Choosing moments to bound the energy of an eight-site piece of the triangular lattice in the Hubbard model

The sites, with one orbital each, lie on a triangular grid:

 1   2   3   4   5
       6   7
         8

The 11 nearest-neighbour bonds are 1–2–3–4–5, 6–7–8, 2–6, 3–6, 3–7, 4–7 and 6–8. The Hamiltonian is H = −t Σ hᵢⱼ + U Σ nᵢ↑nᵢ↓, where hᵢⱼ = Σσ (c†ᵢσ cⱼσ + h.c.) hops along a bond. Here t = −1 and U = 8, so energies are in units of |t|.

E₀ is the lowest energy of this finite lattice model with seven electrons. Which of 11 families of constraints raise a lower bound on it most cheaply?

Bounds are rounded outwards (lower ones down, upper ones up), and in the table of candidates, shares between 1.5% and 2% are rounded down. Unless stated otherwise, gaps and percentages come from the printed numbers.

The one-electron levels are −1.802, −1.753, −1.479, −0.445, 0, 0.936, 1.247 and 3.296, so seven free electrons leave an open shell, with one in the orbital at −0.445, at a total of −10.51. With the interaction, the best determinant found gives E₀ ≤ −3.909, and a Lanczos vector of spin 1/2 over 3920 determinants gives E₀ ≤ −4.846. Their difference, 0.937, serves as the correlation energy.

A ground state chosen with total Sᶻ = ½ makes the matrix ⟨A†B⟩ positive semidefinite for A, B in any list of operators, and has ⟨A†(Σnᵢ − 7)⟩ = ⟨A†(Sᶻ − ½)⟩ = 0, so the least ⟨H⟩ under these conditions is a lower bound. The first list has 1, cᵢσ, nᵢ, nᵢ↑nᵢ↓, cᵢ↑cᵢ↓, the spins Sᵢ and their adjoints. Averaging over the symmetry (1↔5, 2↔4, 6↔7) leaves 214 unknown moments, and the bound is −10.460. No state has the optimal moments found. They make site 6 empty, single and double with probabilities p₀ = 0.000, p₁ = 1.000 and p₂ = 0.000, for which Cauchy–Schwarz limits √(⟨h₂₆⟩² + ⟨h₃₆⟩² + ⟨h₆₇⟩² + ⟨h₆₈⟩²) to √(8p₁)(√p₀ + √p₂) = 0.00, yet they have √(0.935² + 0.687² + 0.533² + 1.093²) = 1.68.

At site 2 the equations of motion are
  [c₂↑, H] = c₁↑ + c₃↑ + c₆↑ + 8n₂↓c₂↑,
  [n₂↓c₂↑, H] = 8n₂↓c₂↑ + (n₂↓c₁↑ − S⁻₂c₁↓ + c†₁↓c₂↑c₂↓) + (n₂↓c₃↑ − S⁻₂c₃↓ + c†₃↓c₂↑c₂↓) + (n₂↓c₆↑ − S⁻₂c₆↓ + c†₆↓c₂↑c₂↓).
They suggest some of these 11 candidates, each taken together with adjoints, spin-rotated images and i ↔ j:
- Hubbard operators: nᵢ↓cᵢ↑ on the 8 sites
- hops: Σσ c†ᵢσ cⱼσ on the 11 bonds
- triplet pairs: cᵢ↑cⱼ↑ on the 11 bonds
- spin-dressed electrons: Sᶻᵢcⱼ↑ + S⁻ᵢcⱼ↓ on the 11 bonds
- charge-dressed electrons: nᵢcⱼ↑ on the 11 bonds
- pair-dressed holes: c†ⱼ↓cᵢ↑cᵢ↓ on the 11 bonds
- spin twists: Sᵢ×Sⱼ on the 11 bonds
- assisted hops: Σσ (nᵢ,−σ − ½)c†ᵢσ cⱼσ on the 11 bonds
- distant charge dressings: nᵢcₖ↑ on the 10 pairs i, k two bonds apart
- distant pair dressings: c†ₖ↓cᵢ↑cᵢ↓ on the 10 pairs i, k two bonds apart
- three-site density matrices: ρ ⪰ 0 on the 17 connected triples

Each round tries every candidate left. The table gives the share of the remaining gap that it closes, and in brackets the moments that it adds. Of those that close at least 2% and a third of the round's largest share, the best per added moment is kept. A row ends when its family is kept, and too large means over 3500 moments. Nothing tried in round 6 reaches 2%, so we stop there. Figures for sets whose bounds aren't printed use unrounded values.

candidate | round 1 | round 2 | round 3 | round 4 | round 5 | round 6
Hubbard operators | 74% (90)
hops | 40% (184) | 0% (162) | 0.5% (128) | 1% (74) | 0.2% (74) | 0.1% (74)
triplet pairs | 1% (133) | 0% (122) | 0% (122) | 0% (62) | 0% (62) | 0% (62)
spin-dressed electrons | <0.1% (398) | 64% (484)
charge-dressed electrons | 38% (366) | 24% (440) | 16% (686) | 10% (467) | 12% (695)
pair-dressed holes | 38% (337) | 6% (447) | 8% (704) | 11% (469)
spin twists | 0% (101) | 0% (101) | 0.3% (87) | 1% (46) | 1% (46) | 1% (46)
assisted hops | 56% (481) | 27% (441) | 2% (417) | 3% (208) | 1% (208) | 1% (208)
distant charge dressings | 3% (327) | 3% (407) | 1% (746) | 1.8% (635) | 2% (879) | too large
distant pair dressings | 8% (300) | 2% (398) | 3% (712) | 6% (614) | 7% (857) | too large
three-site density matrices | 83% (1511) | 53% (1443) | 30% (1195)

round | added | moments | largest block | seconds for the kept set | E₀ ≥ | gap/correlation energy
1 | Hubbard operators | 304 | 14 | 0.09 | −6.300 | 155%
2 | spin-dressed electrons | 788 | 21 | 0.6 | −5.366 | 55%
3 | three-site density matrices | 1983 | 21 | 6.4 | −5.209 | 39%
4 | pair-dressed holes | 2452 | 32 | 7.8 | −5.170 | 35%
5 | charge-dressed electrons | 3147 | 43 | 21 | −5.131 | 30%

The spin-dressed electrons work together with the Hubbard operators: they raise the bound by under 0.001 in round 1, but by 0.934 in round 2. Once the Hubbard operators are in, the gain from three-site density matrices falls from 4.646 to 0.769. Leaving one family out of the final set multiplies its gap by 1.90 (Hubbard operators), 1.88 (spin-dressed electrons), 1.26 (three-site density matrices), 1.15 (pair-dressed holes) and 1.14 (charge-dressed electrons).

Here are some uncertified moments of the optima found, beside the symmetry-averaged trial state's. Spin correlations are left out where the energy needn't fix them yet.

moment | round 1 | round 2 | round 5 | trial state
⟨n₁⟩ | 0.917 | 0.941 | 0.943 | 0.948
⟨n₂⟩ | 0.825 | 0.864 | 0.870 | 0.882
⟨n₃⟩ | 0.874 | 0.825 | 0.810 | 0.778
⟨n₆⟩ | 0.853 | 0.843 | 0.841 | 0.838
⟨n₈⟩ | 0.936 | 0.879 | 0.882 | 0.886
⟨n₁↑n₁↓⟩ | 0.013 | 0.016 | 0.017 | 0.018
⟨n₂↑n₂↓⟩ | 0.026 | 0.033 | 0.035 | 0.035
⟨n₃↑n₃↓⟩ | 0.018 | 0.027 | 0.027 | 0.025
⟨n₆↑n₆↓⟩ | 0.017 | 0.028 | 0.030 | 0.032
⟨n₈↑n₈↓⟩ | 0.019 | 0.018 | 0.018 | 0.020
⟨h₁₂⟩ | −0.927 | −0.841 | −0.808 | −0.855
⟨h₂₃⟩ | −0.660 | −0.623 | −0.595 | −0.529
⟨h₂₆⟩ | −0.679 | −0.643 | −0.616 | −0.534
⟨h₃₆⟩ | −0.515 | −0.496 | −0.527 | −0.543
⟨h₆₇⟩ | −0.495 | −0.425 | −0.437 | −0.393
⟨S₁·S₂⟩ | – | −0.444 | −0.444 | −0.507
⟨S₂·S₃⟩ | – | −0.144 | −0.096 | −0.047
⟨S₂·S₆⟩ | – | −0.159 | −0.129 | −0.106
⟨S₃·S₆⟩ | – | −0.024 | −0.033 | −0.029

The mean occupations per one-electron orbital, each rounded on its own, are:

level | round 1 | round 2 | round 5 | trial state
−1.802 | 1.531 | 1.554 | 1.535 | 1.466
−1.753 | 1.538 | 1.556 | 1.541 | 1.509
−1.479 | 1.455 | 1.461 | 1.464 | 1.494
−0.445 | 1.035 | 0.967 | 0.963 | 1.033
0.000 | 0.863 | 0.664 | 0.627 | 0.549
0.936 | 0.441 | 0.354 | 0.371 | 0.401
1.247 | 0.136 | 0.311 | 0.351 | 0.388
3.296 | 0.001 | 0.133 | 0.149 | 0.161

With the multipliers checked in interval arithmetic, the families kept give −5.131 ≤ E₀ ≤ −4.846. For other values of U, here is the bracket with the first list and Hubbard operators, and the share of it that one more family closes.

U | −8 | −2 | 1 | 2 | 4 | 16
E₀ ≤ | −28.969 | −14.127 | −9.078 | −7.907 | −6.302 | −3.935
E₀ ≥ | −30.311 | −14.502 | −9.198 | −8.308 | −7.251 | −5.639
hops | 0% | 0% | 0% | 0% | 0% | 0%
triplet pairs | 0% | 0% | 0% | 0% | 0% | 0%
spin-dressed electrons | 12% | 29% | 61% | 62% | 62% | 66%
charge-dressed electrons | 32% | 40% | 38% | 26% | 20% | 37%
pair-dressed holes | 24% | 26% | 24% | 16% | 9% | 3%
spin twists | 0% | 0% | 0% | 0% | 0% | 0%
assisted hops | 5% | 0.1% | 0% | 1% | 9% | 49%
distant charge dressings | 11% | 15% | 11% | 7% | 4% | 3%
distant pair dressings | 12% | 14% | 10% | 5% | 3% | 2%
three-site density matrices | 48% | 34% | 34% | 36% | 42% | 65%